A two-dimensional exciton moving across a magnetic field

An electron and a hole with mass ratio m_h/m_e = 1 have pseudomomentum K = 1.5 across a field B = 0.5, which puts their guiding centres K/B = 3 apart. In units with reduced mass and Coulomb coupling 1, their relative motion has H = ½p² + 0.03125(x − 3)² + 0.03125y² − 1/r. Enclose E, the lowest level with even parity under y → −y, in the 2D continuum.

Bounds, including intermediate ones, are rounded outwards (lower ones down, upper ones up), and each ε up to which W ≥ 0 is proved is rounded down. Gaps and percentages come from the printed numbers.

Expanded, H = H₀ − 1/r with H₀ = ½p² + 0.03125r² − 0.1875x + 9/32. Its normal modes have Ω = 0.25 along x; Ω = 0.25 along y. So its spectrum in the sector starts at E₀ = 0.25.

Dropping the harmonic terms leaves the Coulomb level n = 1/2, so E ≥ −2. Giving 0.498p² to the attraction puts its level n = 1/2 at −2/0.996. Then H₀ − 0.498p² starts at 0.25·√0.004 ≥ 0.015. Together, E ≥ −1.994. From above, the trial function e^(−λr) with n, abs(m) = 1/2, 0 has ⟨H⟩ = 0.5λ² − 2λ + 9/32 + (3/64)/λ², and λ = 2 gives E ≤ −1.707.

To prove E ≥ ε, show that H − ε has no negative eigenvalue. For a share t of the kinetic energy, write H − ε = [t(p² + λ²)/2 − 1/r] + W. The bracket is diagonal in the Sturmians, which are Coulomb functions with the common exponent λ and ⟨1/r⟩ = 1. Its entries are tλn − 1, with n = radial nodes + |m| + ½, so only the first few are negative. If W ≥ 0, then W ≥ WP(PWP)⁻¹PW for any projector P (Aronszajn), and with P on a few Sturmians that leaves a finite matrix. For one function φ, with w = ⟨s, Wφ⟩ on each Sturmian s, the determinant changes sign, so that one negative eigenvalue is lifted, if ⟨φ, Wφ⟩ + Σw²/(tλn − 1) < 0. Sturmians left out of a table have w = 0.

Take t = 0.89, λ = 2 and ε = −1.712. Then H₀ − 0.445p² starts at 0.25·√0.11 ≥ 0.082915. That is at least ε + tλ²/2 = 0.068, so W ≥ 0. For the single Sturmian φ with n, abs(m) = 1/2, 0,
  Wφ = [0.11/r − 0.00675 + 0.03125r² − 0.1875x]φ.
The table has each operator's element between s and φ at λ = 1. By scaling, w is their sum with the weights −0.00675/2 = −0.003375, 0.03125/2³ = 0.00390625 and −0.1875/2² = −0.046875, plus 0.11 for s = φ.
s (n, abs(m)) | overlap | r² | x | w | tλn − 1 | w²/(tλn − 1)
1/2, 0 | 1/2 | 3/4 | 0 | 0.11124 | −0.11 | −0.11249
3/2, 0 | −1/2 | −9/4 | 0 | −0.0071016 | 1.67 | 3.02e-5
3/2, 1 | 0 | 0 | 3/4 | −0.035156 | 1.67 | 7.40e-4
5/2, 0 | 0 | 9/4 | 0 | 0.0087891 | 3.45 | 2.24e-5
5/2, 1 | 0 | 0 | −√3/4 | 0.020297 | 3.45 | 1.19e-4
7/2, 0 | 0 | −3/4 | 0 | −0.0029297 | 5.23 | 1.64e-6
The last column and ⟨φ, Wφ⟩ = 0.11124 add up to −3.4e-4 < 0. That lifts the bracket's only negative entry, so E ≥ −1.712.

Now P takes all Sturmians with n ≤ N. The upper bound is Rayleigh–Ritz's in the same shells, with its own λ, and both are checked in interval arithmetic.
N | functions | λ | t | lower | upper | gap/binding | seconds, given λ
1/2 | 1 | 2 | 0.89 | −1.71065 | −1.7070 | 0.0019 | 0.01
3/2 | 3 | 1.8 | 0.99997 | −1.709928 | −1.70972 | 1.1e-4 | 0.03
5/2 | 6 | 2.1 | 0.82 | −1.7099169 | −1.7099116 | 2.7e-6 | 0.03
9/2 | 15 | 2.1 | 0.82 | −1.709915803 | −1.709915790 | 6.6e-9 | 0.04
The binding energy obeys 1.959915790 ≤ E₀ − E ≤ 1.959915803, and relative gaps use its lower end. The earlier lower bounds fall short of the best upper one by 15% (free atom), 14% (shared kinetic energy) and 0.11% (one-function projection).

Perturbation theory from −2 adds 75/256 at first order, and −1.516e-4 (|m| = 0) and −0.002884 (|m| = 1) at second order. Its total, −1.710067, is below the best lower bound by 0.0077% of the binding energy.

At N = 3/2 and λ = 1.8, a small t leaves more Sturmians with tλn < 1, and a large t makes W ≥ 0 fail sooner:
t | 1/(tλ) | W ≥ 0 is proved up to ε = | lower
0.1 | 5.56 | 0.075 | none found
0.2 | 2.78 | −0.101 | none found
0.5 | 1.11 | −0.634 | −1.71030
0.99997 | 0.556 | −1.619 | −1.709928
0.99998 | 0.556 | −1.619 | −1.709928

The best Ritz function's moments (uncertified), with the first trial's in brackets, are ⟨1/r⟩ ≈ 4.01 (4.00), ⟨x²⟩ ≈ 0.187 (0.188), ⟨y²⟩ ≈ 0.184 (0.188) and ⟨x⟩ ≈ 0.0295 (0). The weights of abs(m) = 0 and 1 are 0.9987 and 0.0013.

Other levels, bounded the same way:
sector | level | lower | upper | level − E ≥ | ≤
odd in y | 1 | 0.1385 | 0.1386 | 1.8484 | 1.8486

Varying K/B, which leaves E₀ the same:
K/B | binding at least | at most
0.3 | 2.2356 | 2.2357
1.8 | 2.1381 | 2.1382
3 | 1.9599 | 1.9600
3.9 | 1.7677 | 1.7678